A stack of four layers of electrons

Fermions with the Coulomb interaction fill parallel planes, each with density 1/(πr_s²) and a neutralizing background in that plane, with no tunnelling. In Hartree units, we bound the ground-state energy per particle, ε, for d = 8, 20 and 50.

Layer | Height z | Charge | r_s | Flavours | Principal masses
1 | 0 | −1 | 15 | 2 | 2, 8
2 | d | −1 | 20 | 2 | 1, 4
3 | 2d | −1 | 15 | 4 | 1
4 | 3d | −1 | 40 | 6 | 2

Bounds on ε are rounded outwards (lower ones down, upper ones up). Gaps and the trial's gain come from the printed numbers.

A layer with ν flavours has kinetic energy at least t = 1/(ν m r_s²), and its Fermi sea has the exchange energy −8/(3π√ν r_s), with m the masses' geometric mean and exchange reduced by the ellipse. From above, each layer is independently a sea, a polarized sea or a crystal (a polarized determinant of Gaussians on a triangular lattice). Let x be its share of the particles.

Layer | Share x | t | Exchange | Best state | Kinetic | Potential
1 | 64/173 | 0.000556 | −0.0388 | crystal | 0.00455 | −0.06939
2 | 36/173 | 0.000625 | −0.0291 | crystal | 0.00433 | −0.05139
3 | 64/173 | 0.001111 | −0.0283 | crystal | 0.00890 | −0.06627
4 | 9/173 | 0.0000521 | −0.00866 | crystal | 0.00141 | −0.02649
So Σxt = 0.000749 and ε ≤ −0.0563.

From below (Onsager, Lieb–Narnhofer), smear each charge of layer i, and its background, over a ball of radius Rᵢ, and let zᵢⱼ be the layers' distances. By Newton's theorem that can only lower repulsion. The smeared energy is positive, once the self-energies 3x/(5R) are added. A sheet's potential is −2πn|z|, so unsmearing the backgrounds costs xᵢ⟨|zᵢⱼ + h − h′| − zᵢⱼ⟩/r_s,j² for each ordered pair of layers, h and h′ being heights in their balls. Within a layer that's 18xR/(35r_s²). For hollow shells 3/5 and 18/35 become 1/2 and 2/3.

d = 8 | 1 | 2 | 3 | 4
R | 13.2 | 12.1 | 12.9 | 16
R/r_s | 0.88 | 0.61 | 0.86 | 0.40
self-energy | 0.016816 | 0.010319 | 0.017207 | 0.001951
own background | 0.011162 | 0.003237 | 0.010908 | 0.000268
The overlap 1–2 (13.2 + 12.1 > 8) costs 0.002477, 2–3 (12.1 + 12.9 > 8) costs 0.002386, 3–4 (12.9 + 16 > 8) costs 0.000913, 1–3 (13.2 + 12.9 > 16) costs 0.000338, 2–4 (12.1 + 16 > 16) costs 0.000049 and 1–4 (13.2 + 16 > 24) costs 0.000001. So ε ≥ 0.000749 − 0.046293 − 0.025575 − 0.006164, which certifies −0.0773.

d = 20 | 1 | 2 | 3 | 4
R | 15.6 | 17.6 | 15.4 | 24
R/r_s | 1.0 | 0.88 | 1.0 | 0.60
self-energy | 0.014229 | 0.007094 | 0.014413 | 0.001301
own background | 0.013191 | 0.004709 | 0.013022 | 0.000401
The overlap 1–2 (15.6 + 17.6 > 20) costs 0.000276, 2–3 (17.6 + 15.4 > 20) costs 0.000263 and 3–4 (15.4 + 24 > 20) costs 0.000237. The remaining overlap 2–4 costs less than 0.000001. So ε ≥ 0.000749 − 0.037037 − 0.031323 − 0.000777, which certifies −0.0684.

d = 50 | 1 | 2 | 3 | 4
R | 16.2 | 21.6 | 16.2 | 42.3
R/r_s | 1.1 | 1.1 | 1.1 | 1.1
self-energy | 0.013702 | 0.005780 | 0.013702 | 0.000738
own background | 0.013698 | 0.005779 | 0.013698 | 0.000707
The overlap 3–4 (16.2 + 42.3 > 50) costs 0.000001. So ε ≥ 0.000749 − 0.033922 − 0.033882 − 0.000001, which certifies −0.0671.

ε ≥ | d = 8 | d = 20 | d = 50
equal shells | −0.0810 (R = 10.3) | −0.0715 (R = 13) | −0.0709 (R = 14)
unequal shells | −0.0808 | −0.0711 | −0.0698
unequal balls | −0.0773 | −0.0684 | −0.0671
best gap/0.0570, the trial's gain over Σxt | 37% | 21% | 19%